An off-centre donor in a parabolic well

The confinement has ω_z = 0.5. In effective atomic units and without spin, H = ½p² + 0.125(z − 4)² − 1/r. Enclose E, the lowest level with L_z = m = 1, in the 3D continuum.

Bounds, including intermediate ones, are rounded outwards (lower ones down, upper ones up). Gaps and percentages come from the printed numbers.

Expanded, H = H₀ − 1/r with H₀ = ½p² + 0.125z² − z + 2. Its spectrum in the sector starts at E₀ = 0.5·0.5 = 0.25.

Dropping the harmonic terms leaves the Coulomb level n = 2, so E ≥ −1/8. Giving 0.36p² to the attraction puts its level n = 2 at −0.125/0.72. Then H₀ − 0.36p² starts at 0.25·√0.28 ≥ 0.13228. Together, E ≥ −0.04134. From above, the trial function r e^(−λr) with nℓ = 2p has ⟨H⟩ = 0.5λ² − 0.5λ + 2 + 0.1875/λ², and λ = 0.94 gives E ≤ 2.18401.

To prove E ≥ ε, show that H − ε has no negative eigenvalue. For a share t of the kinetic energy, write H − ε = [t(p² + λ²)/2 − 1/r] + W. The bracket is diagonal in the Sturmians, which are Coulomb functions with the common exponent λ and ⟨1/r⟩ = 1. Its entries are tλn − 1, with n = radial nodes + ℓ + 1, so only the first few are negative. If W ≥ 0, then W ≥ WP(PWP)⁻¹PW for any projector P (Aronszajn), and with P on a few Sturmians that leaves a finite matrix. For one function φ, with w = ⟨s, Wφ⟩ on each Sturmian s, the determinant changes sign, so that one negative eigenvalue is lifted, if ⟨φ, Wφ⟩ + Σw²/(tλn − 1) < 0. Sturmians left out of a table have w = 0.

Take t = 0.59, λ = 0.7 and ε = 0. Then H₀ − 0.295p² starts at 0.25·√0.41 ≥ 0.16007. That is at least ε + tλ²/2 = 0.14455, so W ≥ 0. For the single Sturmian φ with nℓ = 2p,
  Wφ = [0.574/r + 1.755 + 0.125z² − z]φ.
The table has each operator's element between s and φ at λ = 1. By scaling, w is their sum with the weights 1.755/0.7 ≈ 2.5071, 0.125/0.7³ ≈ 0.36443 and −1/0.7² ≈ −2.0408, plus 0.574 for s = φ.
s (nℓ) | overlap | z² | z | w | tλn − 1 | w²/(tλn − 1)
2p | 2 | 3 | 0 | 6.681 | −0.174 | −256.5
3p | −1 | −9/2 | 0 | −4.147 | 0.239 | 71.96
3d | 0 | 0 | 3 | −6.122 | 0.239 | 156.8
4p | 0 | 9√10/10 | 0 | 1.037 | 0.652 | 1.649
4d | 0 | 0 | −√6/2 | 2.499 | 0.652 | 9.578
4f | 0 | 8√15/5 | 0 | 2.258 | 0.652 | 7.820
5p | 0 | −3√5/10 | 0 | −0.2445 | 1.065 | 0.056
5f | 0 | −2√30/5 | 0 | −0.7984 | 1.065 | 0.5985
The last column and ⟨φ, Wφ⟩ = 6.681 add up to −1.4 < 0. That lifts the bracket's only negative entry, so E ≥ 0.

Now P takes all Sturmians with n ≤ N. The upper bound is Rayleigh–Ritz's in the same shells, with its own λ, and both are checked in interval arithmetic.
N | functions | λ | t | lower | upper | gap/binding | seconds, given λ
2 | 1 | 0.75 | 0.55 | 0.01 | 2.2 | 22 | 0.01
3 | 3 | 0.8 | 0.41 | 0.060 | 0.77 | 7.2 | 0.01
4 | 6 | 0.95 | 0.27 | 0.091 | 0.36 | 2.7 | 0.01
6 | 15 | 0.8 | 0.31 | 0.108 | 0.241 | 1.3 | 0.02
8 | 28 | 0.8 | 0.28 | 0.117 | 0.193 | 0.77 | 0.01
11 | 55 | 1 | 0.19 | 0.129 | 0.163 | 0.34 | 0.02
15 | 105 | 1.5 | 0.086 | 0.1412 | 0.1547 | 0.14 | 0.03
21 | 210 | 1.5 | 0.08 | 0.1488 | 0.15163 | 0.029 | 0.08
29 | 406 | 2 | 0.046 | 0.15096 | 0.151204 | 0.0025 | 0.2
37 | 666 | 2 | 0.046 | 0.151159 | 0.151182 | 2.3e-4 | 0.9
The binding energy obeys 0.098818 ≤ E₀ − E ≤ 0.098841, and relative gaps use its lower end. The earlier lower bounds fall short of the best upper one by 279% (free atom), 195% (shared kinetic energy) and 153% (one-function projection). For a host like GaN (mass 0.22, permittivity 9.5) the energy unit is 66.3 meV, so this level lies about 6.55 meV below E₀.

Keeping only the lowest angular momenta, at N = 21 and the same λ, with t searched afresh:
max ℓ | its weight in ψ at N = 37 (uncertified) | lower | upper
1 | 0.2946 | −0.04 | 2.2
2 | 0.3850 | 0.02 | 0.70
3 | 0.1029 | 0.061 | 0.29
4 | 0.0742 | 0.096 | 0.226
5 | 0.0655 | 0.108 | 0.207

The best Ritz function's moments (uncertified), with the first trial's in brackets, are ⟨1/r⟩ ≈ 0.144 (0.470), ⟨x² + y²⟩ ≈ 47.2 (6.79), ⟨z²⟩ ≈ 16.6 (1.70) and ⟨z⟩ ≈ 3.94 (0).

Other levels, bounded the same way:
sector | level | lower | upper | level − E ≥ | ≤
m = 0 | 1 | 0.082151 | 0.082155 | −0.069031 | −0.069004

Varying a factor on the confining frequencies:
factor | E₀ | binding at least | at most
0.3 | 0.075 | 0.107155 | 0.107156
0.7 | 0.175 | 0.099787 | 0.099810
1 | 0.25 | 0.098818 | 0.098841
1.4 | 0.35 | 0.0981 | 0.0999